Is there a gap in a qubit chain with the moves 0110 ↔ 1001, 0111 ↔ 1110 and 1011 ↔ 1101?

Each site of an infinite chain has the states |0⟩, |1⟩, and H = Σhᵢ, where hᵢ acts on 4 consecutive sites as P₁ + P₂ + P₃ + (1/2)P₄, with orthogonal projectors on
P₁: |0110⟩ − |1001⟩
P₂: 2|0111⟩ − |1110⟩
P₃: |1011⟩ − |1101⟩
P₄: the span of |1010⟩, |1100⟩
Bound Δ, the infimum of the positive spectrum over all finite defects and domain walls between zero-energy states.

All bounds are rounded outwards (lower ones down, upper ones up). The percentage width comes from the printed bounds, as does the percentage after “at least”, which is rounded down.

The moves conserve the count N(1). Up to period 3, the repeating patterns on which no term acts are 0 and 1.

Upper bounds. H maps a finite defect in such patterns only to other shapes and positions of it, and any positive level among these is at least Δ (z is the Bloch phase per step, tried at ±1). A search of hundreds of defects for low levels gave these examples:
- …000 111 000… only hops, in steps of 1. On it 10H = 15 − 4z − 4z⁻¹. At z = 1 this is 7/10.
- …111 0 111… only hops, in steps of 1. On it 10H = 20 − 5z − 5z⁻¹ − 4z³ − 4z⁻³. At z = 1 this is 1/5.
- …000 11 000… and …000 1001 000… form a closed class, which stays in place. On it 2H = [[2,−1], [−1,1]]. Here the lowest level is (3 − √5)/4 ≤ 0.190984.

On 5 sites, h₁+h₂ splits the strings on which it acts into connected classes. Those with the lowest nonzero levels are:
00111 01110 11100: [[8,−4,0], [−4,10,−4], [0,−4,7]]/10, characteristic polynomial 50x³ − 125x² + 87x − 16, eigenvalues 0.292, 0.752, 1.46
01010 (and 3 more with this spectrum): 1/2
01100 10010: [[2,−1], [−1,1]]/2, characteristic polynomial 4x² − 6x + 1, eigenvalues (3 − √5)/4, (3 + √5)/4
01111 10111 11011 11101 11110: [[8,0,0,−4,0], [0,13,−5,0,−4], [0,−5,10,−5,0], [−4,0,−5,7,0], [0,−4,0,0,2]]/10, characteristic polynomial x(100x⁴ − 400x³ + 525x² − 250x + 29), eigenvalues 0, 0.168, 0.760, 1.24, 1.83
10110 11001 11010: [[2,−1,−1], [−1,2,0], [−1,0,2]]/2, characteristic polynomial (x − 1)(2x² − 4x + 1), eigenvalues (2 − √2)/2, 1, (2 + √2)/2

On 7 sites, h₁+h₂+h₃+h₄ has these lowest classes:
0001100 0010010 (and 2 more with this spectrum): [[2,−1], [−1,1]]/2, characteristic polynomial 4x² − 6x + 1, eigenvalues (3 − √5)/4, (3 + √5)/4
0010110 0011001 0011010 0100101 0100110 0101001: [[2,−1,−1,0,0,0], [−1,3,0,−1,0,0], [−1,0,3,0,−1,0], [0,−1,0,1,0,0], [0,0,−1,0,2,−1], [0,0,0,0,−1,2]]/2, characteristic polynomial (4x² − 6x + 1)(4x² − 10x + 3)(4x² − 10x + 5), eigenvalues (3 − √5)/4, (5 − √13)/4, (5 − √5)/4, (3 + √5)/4, …
0110001 1000110 1001001: [[2,0,−1], [0,1,−1], [−1,−1,2]]/2, characteristic polynomial 8x³ − 20x² + 12x − 1, eigenvalues 0.0990, 0.777, 1.62
0111111 1011111 1101111 1110111 1111011 1111101 1111110: [[8,0,0,−4,0,0,0], [0,13,−5,0,−4,0,0], [0,−5,18,−5,0,−4,0], [−4,0,−5,20,−5,0,−4], [0,−4,0,−5,12,−5,0], [0,0,−4,0,−5,7,0], [0,0,0,−4,0,0,2]]/10, eigenvalues 0.00742, 0.204, 0.701, 1.02, …

A short certificate, checked exactly, is M = 0.25{h₁,h₂} + 0.21{h₂,h₃} + 0.3{h₃,h₄} + 0.18{h₄,h₅} + 0.06{h₅,h₆} + 0.25{h₁,h₃} + 0.5{h₂,h₄} + 0.2{h₃,h₅} + 0.05{h₄,h₆} + 0.78{h₁,h₄} + 0.1{h₂,h₅} + 0.12{h₃,h₆} + 0.4{h₁,h₅} + 0.6{h₂,h₆} + {h₁,h₆} + ΣᵢΣ_P aᵢ(P) g(P) Pᵢ ≥ 0, where h = Σg(P) P:
projector | g | a₁, a₂, a₃, a₄, a₅, a₆ | g − Σa
P₁ | 1 | 0.2, 0.2, 0.25, 0.13, 0.05, 0.07 | 0.1
P₂ | 1 | 0.3, 0.1, 0.15, 0.25, 0.07, 0.03 | 0.1
P₃ | 1 | −0.2, −0.2, 0.1, 0.7, 0.4, 0.1 | 0.1
P₄ | 1/2 | 0.01, 0.09, 0.09, 0.12, 0.07, 0.02 | 0.1
The anticommutators have total weight 1 at each distance up to 5, as in H², and farther terms commute and have products ≥ 0. So the translates of M add up to at most H² − 0.1H, and Δ ≥ 0.1.

Lower bounds. Let εₘ be the least nonzero level of m consecutive terms with open ends. Terms more than 3 apart commute, so their products are ≥ 0, and ‖h‖ ≤ 1. Squaring the block and adding its translates, as Knabe did, then gives Δ ≥ (mεₘ − 3²)/(m − 3), which no length below makes positive. More flexibly, a semidefinite program makes Σᵢⱼhᵢhⱼ/(m − |i − j|) − γΣhᵢ/m + Y⊗1 − 1⊗Y ≥ 0 on the block, where Y acts on the excited states of m − 1 terms, within each class of strings that they connect. Over all translates Y cancels and only distant products are missing, so H² ≥ γH and Δ ≥ γ.
m | largest matrix | εₘ ≥ | in the class of | unknowns in Y | γ | seconds
4 | 21 | 0.00742 | 0111111 | 151 | fails (≈ −0.31) | 0.07
5 | 48 | 0.00782 | 01111111 | 600 | 0.190982 | 0.4
6 | 90 | 0.00851 | 011111111 | – | not run | 0.03
7 | 194 | 0.00880 | 0111111111 | – | not run | 0.07

What mattered at m = 5. Each version of that inequality is limited by a worst block state (uncertified), whose products at distance 0, 1, … add up to about the best γ, in units of its energy. With Y = 0 it has 42, 14, ≈0, 38, 6% of its energy on successive terms, whereas Y forces equal shares.
version | % of its energy in the leading parts of h | products by distance | γ
Y = 0 | P₁: 80, P₄: 14, P₃: 6 | 0.928, −0.496, ≈0, −0.992, ≈0 | none
no products beyond distance 3 | P₄: 72, P₁: 28 | 0.638, −0.447, ≈0, ≈0 | 0.190982
full | P₄: 72, P₁: 28 | 0.638, −0.447, ≈0, ≈0, ≈0 | 0.190982

So 0.190982 ≤ Δ ≤ 0.190984, a width of 0.0010% of the upper bound. The level ε₇ ≤ 0.00881, with 2, 8, 8, 9, 39, 25, 9% of its energy on successive terms, lies at least 95% below Δ: the ends put it inside the bulk gap.